Conditions for an energy difference from 2-RDM bounds: one N=O bond and two lone pairs of the singlet CO[N] with its O–N bond stretched to 1.40 Å

The singlet CH₃NO (SMILES CO[N]), with its O–N bond stretched from 1.21 to 1.40 Å. Its heavy atoms lie in the xy plane. We keep 8 electrons in 6 localized RHF/cc-pVDZ orbitals, and freeze the other 16. Filled in the mean field: 1 = sp(O), 2 = σ(O–N), 3 = πz(O–N), 4 = p(N). Empty: 5 = πz*(O–N), 6 = σ*(O–N).

H = Σ h_pq E_pq + ½ Σ (pq|rs)(E_pq E_rs − δ_qr E_ps), where E_pq = a_p†a_q + b_p†b_q, and a and b annihilate up and down electrons. Our bounds are for this finite model, defined by these rounded integrals, with h_pq = h_qp, (pq|rs) = (qp|rs) = (rs|pq) and all others zero. Repulsion integrals under 3 were replaced by their mean field. All energies are in millihartree.
h11 = −4786, h22 = −5034, h33 = −4387, h44 = −3464, h55 = −3609, h66 = −3971, h12 = −303, h14 = −71, h16 = −145, h24 = −40, h26 = −396, h35 = −284, h46 = 7
(11|11) = 923, (11|22) = 583, (11|33) = 669, (11|44) = 312, (11|55) = 378, (11|66) = 533, (22|22) = 796, (22|33) = 613, (22|44) = 507, (22|55) = 533, (22|66) = 709, (33|33) = 672, (33|44) = 367, (33|55) = 435, (33|66) = 553, (44|44) = 686, (44|55) = 605, (44|66) = 570, (55|55) = 665, (55|66) = 591, (66|66) = 715
(12|12) = 36, (13|13) = 84, (15|15) = 18, (16|16) = 40, (23|23) = 50, (24|24) = 25, (25|25) = 19, (26|26) = 200, (34|34) = 5, (35|35) = 95, (36|36) = 25, (45|45) = 32, (46|46) = 32, (56|56) = 35
(11|12) = 12, (11|14) = −7, (11|16) = −22, (11|24) = 15, (11|26) = 181, (11|35) = 153, (22|12) = 42, (22|14) = 9, (22|16) = 51, (22|24) = 4, (22|26) = 66, (22|35) = 37, (33|12) = 24, (33|16) = 11, (33|26) = 134, (33|35) = 119, (44|12) = 7, (44|16) = 41, (44|24) = 4, (44|26) = −136, (44|35) = −94, (44|46) = −3, (55|12) = 7, (55|16) = 37, (55|24) = 3, (55|26) = −102, (55|35) = −83, (66|12) = 21, (66|14) = 4, (66|16) = 44, (66|24) = 4, (66|26) = −10
(12|14) = 3, (12|16) = 33, (12|24) = 8, (12|26) = 19, (12|35) = 5, (12|46) = −4, (13|15) = 38, (13|23) = 31, (13|25) = 5, (13|36) = 17, (13|56) = 10, (14|16) = 4, (14|46) = 3, (15|23) = 14, (15|36) = 6, (15|56) = 8, (16|24) = 3, (16|26) = −11, (16|35) = −14, (23|36) = 21, (23|56) = 27, (24|46) = −25, (25|36) = 16, (25|56) = −17, (26|35) = 109, (34|45) = −11

Let Δ be the energy of the lowest doublet with 7 electrons less that of the lowest singlet with 8, which is an ionization energy within these orbitals. The difference of two lower bounds only estimates Δ. A rigorous window takes each lower bound against the other state's upper bound, so its width is the sum of the two gaps. Which conditions narrow it? The variational 2-RDM (two-electron reduced density matrix) lower bound, or bootstrap, is a semidefinite program. Its unknowns are the one- and two-body moments (expectation values), and it minimizes ⟨H⟩ under conditions that the true state meets. The moments that it finds, the minimizer, need not be those of any state. They can be taken real, and averaged over spin rotations and the changes of orbitals' signs that leave H unchanged. For an open shell, averaging over rotations makes the program smaller but the bound weaker. We start with the sum rules ⟨N⟩ = 8, ⟨E_pq N⟩ = 8⟨E_pq⟩ and ⟨S²⟩ = 0 for the singlet, or ⟨N⟩ = 7, ⟨E_pq N⟩ = 7⟨E_pq⟩ and ⟨S²⟩ = ¾ for the doublet, and with ⟨O†O⟩ ≥ 0 for every O that removes two electrons (the P condition), adds two (Q) or moves one (G). At each step we try further conditions, going on to larger ones, up to a limit, if none gains much. We shortlist them by their results, and from that list keep for both states the cheapest that narrows the window at least half as much as the best. Where a cost differs between the states we give the larger.

For orbital 1, say, α1 = a1†a1, β1 = b1†b1, α1′ = 1 − α1, n1 = E11, m1 = 2 − n1, q1 = n1 − 1, S1 is its spin, and z1, s1 and d1 project on zero, single and double occupation. Numbers are computed in floating point unless they are called proved. Proved bounds are rounded outwards. Unproved energies and gains can be off by 1 in their last digit, as we round them so that they add up. Working uses the printed numbers, an expectation value given without working uses the unrounded moments, and a 0 may be a small number rounded.

The upper bounds come from trial states. Their main configurations are given as the number of electrons in each orbital, with their weights rounded down.
With 8 electrons, the lowest singlet eigenvector is at −20527.706, with 222200 90.7%, 222020 3.6%, 211211 1.7%, 221210 1.4%, 220220 0.93%, 202202 0.78%.
With 7 electrons, the lowest doublet eigenvector is at −20182.703, with 222100 74.1%, 221110 17.6%, 220120 2.2%, 211111 1.7%, 122200 1.6%, 202102 0.65%.
They put Δ at 345.003.

Step 1. P, Q and G leave gaps of 3.051 and 11.896. So the difference of the two lower bounds has an error of −8.845, and the window on Δ has width 14.947.

We look at the singlet. We show a few of the moments, rounded, in units of 10⁻⁴. We mostly pick ones that differ a lot from the trial state's, or that a test below depends on.
moment | meaning | trial state | minimizer
d6 | σ*(O–N) doubly occupied | 106 | 136
n5 | electrons in πz*(O–N) | 1319 | 1444
m3m4 | holes in πz(O–N) times holes in p(N) | 6 | 118
S3·S6 | spin correlation of πz(O–N) and σ*(O–N) | 27 | 59
S5·S6 | spin correlation of πz*(O–N) and σ*(O–N) | −35 | −68
E62² | a pair from σ(O–N) to σ*(O–N) | −1759 | −1862
E52E63 | electrons from σ(O–N) to πz*(O–N) and from πz(O–N) to σ*(O–N) | 708 | 487
Against the trial state, the minimizer changes the terms of H that move no electrons by +6.05. Among the others, it saves most on moving two electrons from σ(O–N) and πz(O–N) to πz*(O–N) and σ*(O–N) (−3.07), then a pair from σ(O–N) to σ*(O–N) (−2.07), then a pair from p(N) to σ*(O–N) (−1.31).

To find the numbered tests, we scan thousands of simple inequalities at the minimizer, and pick a few that it breaks, favouring short ones with a large estimated gain.

(1) W = 3 S2·S6 − 5 S3·S6 vanishes unless σ*(O–N) has an unpaired electron. If only orbital 2 has one too, W ≥ −9/4, and if only 3 has, W ≥ −5/4. If both have, W is −½ in the quartet and −3 or 4 in the doublets. So W ≥ −3 s6.
⟨3 s6 + 3 S2·S6 − 5 S3·S6⟩ = 3(194) + 3(−133) − 5(59) = −112, which is impossible. The trial state gives 80. Mixing in 112/192 ≈ 58% of the trial state would repair it, so alone it can close at most that much of the gap.

We look at the doublet.
moment | meaning | trial state | minimizer
q4 | excess electrons in p(N) | 186 | 42
z3 | πz(O–N) empty | 237 | 299
m3n5 | holes in πz(O–N) times electrons in πz*(O–N) | 2911 | 3322
S4·S5 | spin correlation of p(N) and πz*(O–N) | 400 | 638
E53 | an electron from πz(O–N) to πz*(O–N) | −3933 | −3957
Against the trial state, the minimizer changes the terms of H that move no electrons by +15.25. Among the others, it saves most on moving an electron from πz(O–N) to πz*(O–N) (−7.92), then two electrons from σ(O–N) and πz(O–N) to πz*(O–N) and σ*(O–N) (−5.44), then an electron from σ(O–N) to σ*(O–N) (−5.40).

(2) X = n5 − m3, the electrons in πz(O–N) and πz*(O–N) less 2, takes integer values, so X² ≥ X.
⟨X⟩ = ⟨n5 − m3⟩ = 2800 − 2648 = 152
⟨X²⟩ = ⟨m3 + n5 + 2 z3 + 2 d5 − 2 m3n5⟩ = 2648 + 2800 + 2(299) + 2(335) − 2(3322) = 72
⟨½X(X − 1)⟩ = ½(72) − ½(152) = −40, which is impossible. The trial state gives 14.4. So alone it can close at most 40/54.4 ≈ 74% of the gap.

(3) The spin of p(N) can couple to πz*(O–N) only while that holds one electron, and S4·S5 is −¾ in a singlet and ¼ in a triplet. So S4·S5 ≤ ¼ s5.
⟨¼ s5 − S4·S5⟩ = ¼(2130) − 638 = −105.5, which is impossible. The trial state gives 94.

Erdahl's T1 condition is ⟨O†O + OO†⟩ ≥ 0 for any sum O of products of three annihilators. The three-body terms cancel. T2 is like T1, but for products of a creator followed by two annihilators. Braces limit O to some orbitals. Three sets in braces give the orbitals for each of O's three factors. Doublet or quartet limits O to that spin. We can ask that a few orbitals have a positive reduced density matrix, with only the electron numbers and spins that the other orbitals can complete. Its higher moments are new unknowns, shared with any other condition on those orbitals.
A condition's cost is its number of Lagrange multipliers: one for an equation or inequality, and r(r + 1)/2 for each spin block with r rows, which makes 2034 for P, Q and G. Its gain is the rise in the bound when we add it and solve again.
To search for good orbitals for a type of condition, we estimate the gains of many choices for one state, solve with up to three of the most promising, and list the best for that state. Other candidates may just take the orbitals of a numbered test. In all we solve with 20 conditions, and list 13.
condition | cost | singlet's gain | doublet's gain | error | width
(1) alone | 1 | 0.093 | 0.000 | −8.938 | 14.854
(2) alone | 1 | 0.000 | 0.124 | −8.721 | 14.823
T2 on {4}†{5}{3,5} | 7 | 0.000 | 0.890 | −7.955 | 14.057
density matrix of {4,5} | 15 | 0.000 | 0.376 | −8.469 | 14.571
(2) for every choice of orbitals | 15 | 0.000 | 0.124 | −8.721 | 14.823
(3) for every choice of orbitals | 30 | 0.024 | 0.376 | −8.493 | 14.547
T1 on {3,4,5} | 37 | 0.001 | 1.569 | −7.277 | 13.377
quartet T2 on {3,5,6}†{2,6}{3,6} | 45 | 0.255 | 0.131 | −8.969 | 14.561
quartet T2 on {1,2,6}†{2,6}{5,6} | 45 | 0.068 | 0.331 | −8.582 | 14.548
density matrix of {2,3,6} | 104 | 0.286 | 0.033 | −9.098 | 14.628
T1 on {1,3,4,5} | 220 | 0.012 | 1.804 | −7.053 | 13.131
T2 on {3,4,5}†{3,4}{4,5} | 276 | 0.047 | 1.317 | −7.575 | 13.583
density matrices of {2,4,6}, {2,5,6} and {3,4,5} | 312 | 0.679 | 3.977 | −5.547 | 10.291
We keep the density matrices of {2,4,6}, {2,5,6} and {3,4,5}, and the gaps become 2.372 and 7.919.

Step 2. The doublet has the larger gap.
moment | meaning | trial state | minimizer
d6 | σ*(O–N) doubly occupied | 102 | 149
n5 | electrons in πz*(O–N) | 2453 | 2656
m2n6 | holes in σ(O–N) times electrons in σ*(O–N) | 609 | 738
S3·S4 | spin correlation of πz(O–N) and p(N) | −593 | −679
E62E53 | electrons from σ(O–N) to σ*(O–N) and from πz(O–N) to πz*(O–N) | −2240 | −2449

The negative eigenvalues of the whole T1 matrix, over spin orbitals, add up to −896 in those units, with most weight on products of the orbitals 236 (17%), 345 (6%), 344 (6%) and 355 (6%). Those of T2 add up to −3627, led by 5†26 (6%), 6†36 (5%), 6†56 (5%) and 6†26 (5%).

(4) This tests the amplitude for moving two electrons from σ(O–N) and πz*(O–N) to πz(O–N) and σ*(O–N) with the T2 operators u = b6†a2a6, v = b6†a1a6 and w = b5†a3a6, writing (u,v) for ⟨u†v + vu†⟩.
(u,u) = ⟨α2α6β6′ + α2′α6′β6⟩ = ⟨½ n6 − d6 + ⅔ S2·S6⟩ = ½(572) − 149 + ⅔(−145) ≈ 40
(v,v) = ⟨α1α6β6′ + α1′α6′β6⟩ = ⟨½ n6 − d6 + ⅔ S1·S6⟩ = ½(572) − 149 + ⅔(−45) = 107
(w,w) = ⟨α3β5′α6 + α3′β5α6′⟩ = ⟨½ n6 + ¼ m3n5 − ¼ m3n6 − ¼ n5n6 + ⅓ S3·S5 + ⅓ S3·S6 + ⅓ S5·S6⟩ = ½(572) + ¼(3072) − ¼(320) − ¼(315) + ⅓(−1263) + ⅓(55) + ⅓(−105) ≈ 458
(u,v) = ⟨a2†a1α6 − a2†a1β6⟩ = ⟨−⅙ E21n6 − ⅓ E61E26⟩ = −⅙(215) − ⅓(−247) = 46.5
(u,w) = ⟨−a3†b6†b5a2⟩ = ⟨−⅓ E32E65 − ⅙ E62E35⟩ = −⅓(−974) − ⅙(1219) = 121.5
(v,w) = ⟨−a3†b6†b5a1⟩ = ⟨−⅓ E31E65 − ⅙ E61E35⟩ = −⅓(408) − ⅙(−752) ≈ −10.7
For O = 8u − 3v − 2w, (O,O) = 64(40) + 9(107) + 4(458) − 48(46.5) − 32(121.5) + 12(−10.7) ≈ −893, which is impossible. The trial state gives 2107. So alone it can close at most 893/3000 ≈ 30% of the gap.

(5) An odd number of electrons in sp(O), σ(O–N), πz(O–N) and σ*(O–N) leaves a net spin. With Y = m1 + m2 + m3 − n6 − 1 and T = S1 + S2 + S3 + S6, Y + 2Tz is odd, so its square is at least 1, and averaging over rotations gives 3Y² + 4T² ≥ 3.
⟨Y²⟩ = ⟨1 − m1 − m2 − m3 + 3 n6 + 2 z1 + 2 z2 + 2 z3 + 2 d6 + 2 m1m2 + 2 m1m3 − 2 m1n6 + 2 m2m3 − 2 m2n6 − 2 m3n6⟩ = 10000 − 334 − 518 − 2552 + 3(572) + 2(22) + 2(115) + 2(260) + 2(149) + 2(43) + 2(25) − 2(148) + 2(270) − 2(738) − 2(320) = 7668
⟨T²⟩ = ⟨¾ s1 + ¾ s2 + ¾ s3 + ¾ s6 + 2 S1·S2 + 2 S1·S3 + 2 S1·S6 + 2 S2·S3 + 2 S2·S6 + 2 S3·S6⟩ = ¾(291) + ¾(287) + ¾(2033) + ¾(274) + 2(−11) + 2(2) + 2(−45) + 2(−105) + 2(−145) + 2(55) ≈ 1666
⟨3Y² + 4T² − 3⟩ = 3(7668) + 4(1666) − 30000 = −332, which is impossible. The trial state gives 345. So alone it can close at most 332/677 ≈ 49% of the gap.

We solve with 23 conditions, and list 10. From a long list like this one we also drop some at random, but never the best of all for that state.
condition | cost | singlet's gain | doublet's gain | error | width
(4) alone | 1 | 0.021 | 0.053 | −5.515 | 10.217
(5) alone | 1 | 0.000 | 0.126 | −5.421 | 10.165
(4) with any coefficients | 6 | 0.037 | 0.056 | −5.528 | 10.198
T1 on {1,2,4,6} | 220 | 0.000 | 0.572 | −4.975 | 9.719
density matrices of {1,2,6}, {1,4,6} and {2,3,6} | 312 | 0.099 | 0.742 | −4.904 | 9.450
T2 on {1,2,6}†{5,6}{3,5,6} | 345 | 0.051 | 0.365 | −5.233 | 9.875
T1 on {3,5}{4,5,6}{1,2,4,5,6} | 808 | 0.095 | 1.040 | −4.602 | 9.156
T1 on {1,2,3,5,6} | 875 | 0.015 | 1.024 | −4.538 | 9.252
density matrices of {1,2,3,6} and {1,2,4,6} | 1692 | 0.371 | 2.528 | −3.390 | 7.392
quartet T2 on {1,2,3,4,5,6}†{2,4,5,6}{3,4,5,6} | 1830 | 0.642 | 0.804 | −5.385 | 8.845
We keep the density matrices of {1,2,3,6} and {1,2,4,6}, and the gaps become 2.001 and 5.391.

Step 3. The doublet has the larger gap.
moment | meaning | trial state | minimizer
m3 | holes in πz(O–N) | 2450 | 2573
n5 | electrons in πz*(O–N) | 2453 | 2612
n6 | electrons in σ*(O–N) | 509 | 580
E62² | a pair from σ(O–N) to σ*(O–N) | −1804 | −1971
E62E53 | electrons from σ(O–N) to σ*(O–N) and from πz(O–N) to πz*(O–N) | −2240 | −2467

We solve with 9 conditions, and list 5.
condition | cost | singlet's gain | doublet's gain | error | width
density matrices of {1,2,5}, {1,3,4}, {1,3,5} and {1,4,5} | 416 | 0.059 | 0.002 | −3.447 | 7.331
T1 on {2,5,6}{2,5,6}{1,3,4,5,6} | 685 | 0.002 | 0.472 | −2.920 | 6.918
density matrix of {2,3,5,6} | 846 | 1.161 | 1.668 | −2.883 | 4.563
quartet T2 on {1,2,3,4,5,6}†{2,4,5,6}{3,4,5,6} | 1830 | 0.434 | 0.201 | −3.623 | 6.757
all of T1 | 2695 | 0.508 | 1.130 | −2.768 | 5.754
We keep the density matrix of {2,3,5,6}, and the gaps become 0.840 and 3.723.

Step 4. The doublet has the larger gap.
moment | meaning | trial state | minimizer
n5 | electrons in πz*(O–N) | 2453 | 2562
n6 | electrons in σ*(O–N) | 509 | 567
s4 | p(N) singly occupied | 9806 | 9764
E53 | an electron from πz(O–N) to πz*(O–N) | −3933 | −3944
E62 | an electron from σ(O–N) to σ*(O–N) | −40 | −10

We solve with 12 conditions, and list 6.
condition | cost | singlet's gain | doublet's gain | error | width
density matrix of {1,3,5} | 104 | 0.000 | 0.001 | −2.882 | 4.562
density matrix of {3,4,5,6} | 846 | 0.198 | 0.629 | −2.452 | 3.736
T1 on {2,3,4,5,6} | 875 | 0.000 | 0.168 | −2.715 | 4.395
T2 on {1,2,3,4,5,6}†{3,4,5}{3,4,5} | 1656 | 0.000 | 0.079 | −2.804 | 4.484
all of T1 | 2695 | 0.049 | 0.619 | −2.313 | 3.895
quartet T2 | 4095 | 0.131 | 0.302 | −2.712 | 4.130
We keep the density matrix of {3,4,5,6}, and the gaps become 0.642 and 3.094.

In one more step we find no promising test that differs much from the earlier ones. We solve with 7 conditions, but the one that we would keep narrows the window by only 4%. We stop without it.

T2′ extends T2 by letting each of its two squares add its own single annihilators, on any of the same orbitals, to O.
For comparison, P, Q and G would leave 1.843 and 5.758 with all of T1 at a cost of 2695, or 0.235 and 1.334 with all of T2′ at a cost of 30201.

For the member of the multiplet with Sz = S, which S₊ annihilates, instead of the average over rotations, P, Q and G alone would cost 5772 and leave an energy gap of 5.939 for the doublet.

For the conditions that we kept, the Lagrange multipliers write H as a constant plus terms with nonnegative expectation values (a sum-of-squares certificate, too long to print). Rounding them and the trial states, checking in exact arithmetic and rounding the result outwards proves −20528.348 ≤ E(singlet) ≤ −20527.705 and −20185.798 ≤ E(doublet) ≤ −20182.703.
So 341.907 ≤ Δ ≤ 345.645.